Order of two Bloch levels at M in a square lattice with plane group p4mm

A particle in the infinite continuum has H = −∇² + V, with

V = 0.2 C₁ − 0.1 C₂ − 0.1 C₃
C₁ = cos x + cos y
C₂ = cos 2x + cos 2y
C₃ = cos 2x cos 2y

Lengths are in units of a/2π and energies of (2πħ/a)²/2m, for a square of side a. Reciprocal vectors G = (h, j) have integer entries, and |G|² = h² + j².

At Bloch vector k = (1/2, 1/2), sector A is even under (x, y) → (y, x), and odd under (−x, y). Sector B is even under (−x, y) and (−y, −x). Bound their lowest levels, E_A and E_B, and Δ = E_B − E_A.

Bounds are rounded outwards (lower ones down, upper ones up). Percentages and bounds on Δ come from the printed numbers.

Term by term, V ≥ v = −(0.2×2 + 0.1×2 + 0.1×1) = −0.7.

Sector A has symmetrized waves of kinetic energy 0.5, 2.5, 4.5, …, of which nine are needed.

function | kinetic energy t | mean square
f₁ = sin(x/2) sin(y/2) | 0.5 | 1/4
f₂ = sin(3x/2) sin(y/2) + sin(x/2) sin(3y/2) | 2.5 | 1/2
f₃ = sin(3x/2) sin(3y/2) | 4.5 | 1/4
f₄ = sin(5x/2) sin(y/2) + sin(x/2) sin(5y/2) | 6.5 | 1/2
f₅ = sin(5x/2) sin(3y/2) + sin(3x/2) sin(5y/2) | 8.5 | 1/2
f₆ = sin(7x/2) sin(y/2) + sin(x/2) sin(7y/2) | 12.5 | 1/2
f₇ = sin(5x/2) sin(5y/2) | 12.5 | 1/4
f₈ = sin(7x/2) sin(3y/2) + sin(3x/2) sin(7y/2) | 14.5 | 1/2
f₉ = sin(7x/2) sin(5y/2) + sin(5x/2) sin(7y/2) | 18.5 | 1/2

C₁f₁ = −f₁ + (1/2) f₂
C₂f₁ = −(1/2) f₂ + (1/2) f₄
C₃f₁ = (1/4) f₃ − (1/4) f₅ + (1/4) f₇
Vf₁ = −0.2 f₁ + 0.15 f₂ − 0.025 f₃ − 0.05 f₄ + 0.025 f₅ − 0.025 f₇
C₁f₂ = f₁ − (1/2) f₂ + f₃ + (1/2) f₄
C₂f₂ = −f₁ − f₃ + (1/2) f₅ + (1/2) f₆
C₃f₂ = (1/4) f₂ − (1/4) f₄ − (1/4) f₈ + (1/4) f₉
Vf₂ = 0.3 f₁ − 0.125 f₂ + 0.3 f₃ + 0.125 f₄ − 0.05 f₅ − 0.05 f₆ + 0.025 f₈ − 0.025 f₉

So f₁ has energy θ = 0.5 − 0.2 = 0.3, and squared couplings (after normalization) w₂ = 0.15²×2 = 0.045, w₃ = 0.025² = 0.000625, w₄ = 0.05²×2 = 0.005, w₅ = 0.025²×2 = 0.00125 and w₇ = 0.025² = 0.000625. Orthogonal to f₁ and f₂, H ≥ t + v ≥ 4.5 − 0.7 = 3.8. So E = 0.2763 is a lower bound if the Schur complement of H − E on f₁ and f₂ is nonnegative. Each other function lowers that by at most the product of its couplings over t + v − E, which leaves 1/4 × [[a, b], [b, c]], with
a = 0.0237 − 0.000625/3.5237 − 0.005/5.5237 − 0.00125/7.5237 − 0.000625/11.5237 ≥ 0.02239
c = 4.1974 − 0.09/3.5237 − 0.03125/5.5237 − 0.005/7.5237 − 0.005/11.5237 − 0.00125/13.5237 − 0.00125/17.5237 ≥ 4.16493
|b| = |0.3 + 0.0075/3.5237 + 0.0125/5.5237 + 0.0025/7.5237| ≤ 0.30473
As a > 0 and ac ≥ b², E_A ≥ 0.2763. From above, f₁ + u f₂ has energy (0.3 + 0.6 u + 4.75 u²)/(1 + 2 u²), and u = −0.072 gives E_A ≤ 0.2786.

Sector B starts at t = 0.5, 2.5, 4.5, …, of which nine are needed.

function | t | mean square
g₁ = cos(x/2) cos(y/2) | 0.5 | 1/4
g₂ = cos(3x/2) cos(y/2) + cos(x/2) cos(3y/2) | 2.5 | 1/2
g₃ = cos(3x/2) cos(3y/2) | 4.5 | 1/4
g₄ = cos(5x/2) cos(y/2) + cos(x/2) cos(5y/2) | 6.5 | 1/2
g₅ = cos(5x/2) cos(3y/2) + cos(3x/2) cos(5y/2) | 8.5 | 1/2
g₆ = cos(7x/2) cos(y/2) + cos(x/2) cos(7y/2) | 12.5 | 1/2
g₇ = cos(5x/2) cos(5y/2) | 12.5 | 1/4
g₈ = cos(7x/2) cos(3y/2) + cos(3x/2) cos(7y/2) | 14.5 | 1/2
g₉ = cos(7x/2) cos(5y/2) + cos(5x/2) cos(7y/2) | 18.5 | 1/2

C₁g₁ = g₁ + (1/2) g₂
C₂g₁ = (1/2) g₂ + (1/2) g₄
C₃g₁ = (1/4) g₃ + (1/4) g₅ + (1/4) g₇
Vg₁ = 0.2 g₁ + 0.05 g₂ − 0.025 g₃ − 0.05 g₄ − 0.025 g₅ − 0.025 g₇
C₁g₂ = g₁ + (1/2) g₂ + g₃ + (1/2) g₄
C₂g₂ = g₁ + g₃ + (1/2) g₅ + (1/2) g₆
C₃g₂ = (1/4) g₂ + (1/4) g₄ + (1/4) g₈ + (1/4) g₉
Vg₂ = 0.1 g₁ + 0.075 g₂ + 0.1 g₃ + 0.075 g₄ − 0.05 g₅ − 0.05 g₆ − 0.025 g₈ − 0.025 g₉

Here θ = 0.5 + 0.2 = 0.7, and w₂ = 0.05²×2 = 0.005, w₃ = 0.025² = 0.000625, w₄ = 0.05²×2 = 0.005, w₅ = 0.025²×2 = 0.00125 and w₇ = 0.025² = 0.000625. Keeping g₁ and g₂, with E = 0.6958 below 4.5 − 0.7:
a = 0.0042 − 0.000625/3.1042 − 0.005/5.1042 − 0.00125/7.1042 − 0.000625/11.1042 ≥ 0.00278
c = 3.7584 − 0.01/3.1042 − 0.01125/5.1042 − 0.005/7.1042 − 0.005/11.1042 − 0.00125/13.1042 − 0.00125/17.1042 ≥ 3.75165
|b| = |0.1 + 0.0025/3.1042 + 0.0075/5.1042 − 0.0025/7.1042| ≤ 0.10193
As a > 0 and ac ≥ b², E_B ≥ 0.6958. From above, g₁ + u g₂ has energy (0.7 + 0.2 u + 5.15 u²)/(1 + 2 u²), and u = −0.027 gives E_B ≤ 0.6974.

So far 0.4172 ≤ Δ ≤ 0.4211, which already puts A lower. Now let P project on a sector's n functions of least kinetic energy, listed above or not. Ritz's upper bound ignores the rest. Schur's lower bound keeps the couplings to them, but lowers V to −0.7 among them. Aronszajn's lowers W = V + 0.7 ≥ 0 to WP(PWP)⁻¹PW, and also bounds the second level, which Temple's inequality needs.

sector | n | Ritz (upper) | Schur | Aronszajn | Temple | (upper − best lower)/splitting | time
A | 1 | 0.300 | 0.269 | 0.271 | 0.267 | 6.9% | 3 ms
A | 3 | 0.2781 | 0.2764 | 0.2765 | 0.2735 | 0.38% | 4 ms
A | 7 | 0.2765977 | 0.2765958 | 0.2765958 | 0.2765844 | 0.00045% | 3 ms
B | 1 | 0.7000 | 0.6940 | 0.6941 | 0.6887 | 1.4% | 3 ms
B | 3 | 0.6972 | 0.6958 | 0.6958 | 0.6933 | 0.33% | 3 ms
B | 7 | 0.69603250 | 0.69603231 | 0.69603232 | 0.69603086 | 4.3×10⁻⁵% | 3 ms

Hence 0.41943462 ≤ Δ ≤ 0.41943670, and A is lower. Among all the levels at this k (uncertified), E_A is band 1 and E_B is band 4.

First-order perturbation theory gives Δ = 0.4. Second order gives 0.3 − 0.045/2 − 0.000625/4 − 0.005/6 − 0.00125/8 − 0.000625/12 ≈ 0.276302 for A, which is provably too low, by about 0.070% of |Δ|. For B it gives 0.7 − 0.005/2 − 0.000625/4 − 0.005/6 − 0.00125/8 − 0.000625/12 ≈ 0.696302, which is provably too high, by about 0.064% of |Δ|.

Against E_B ≈ 0.696032, at n = 3 the Ritz value, 0.697137, is 0.001105 too high and the Schur bound, 0.695872, is 0.000160 too low. The omitted part of the state has mean kinetic energy 6.8 and mean potential 0.08 (uncertified), where the bound assumes −0.7. Giving every omitted function the least of their kinetic energies, 6.5, makes the Schur bound 0.695748, which multiplies its error by 1.8.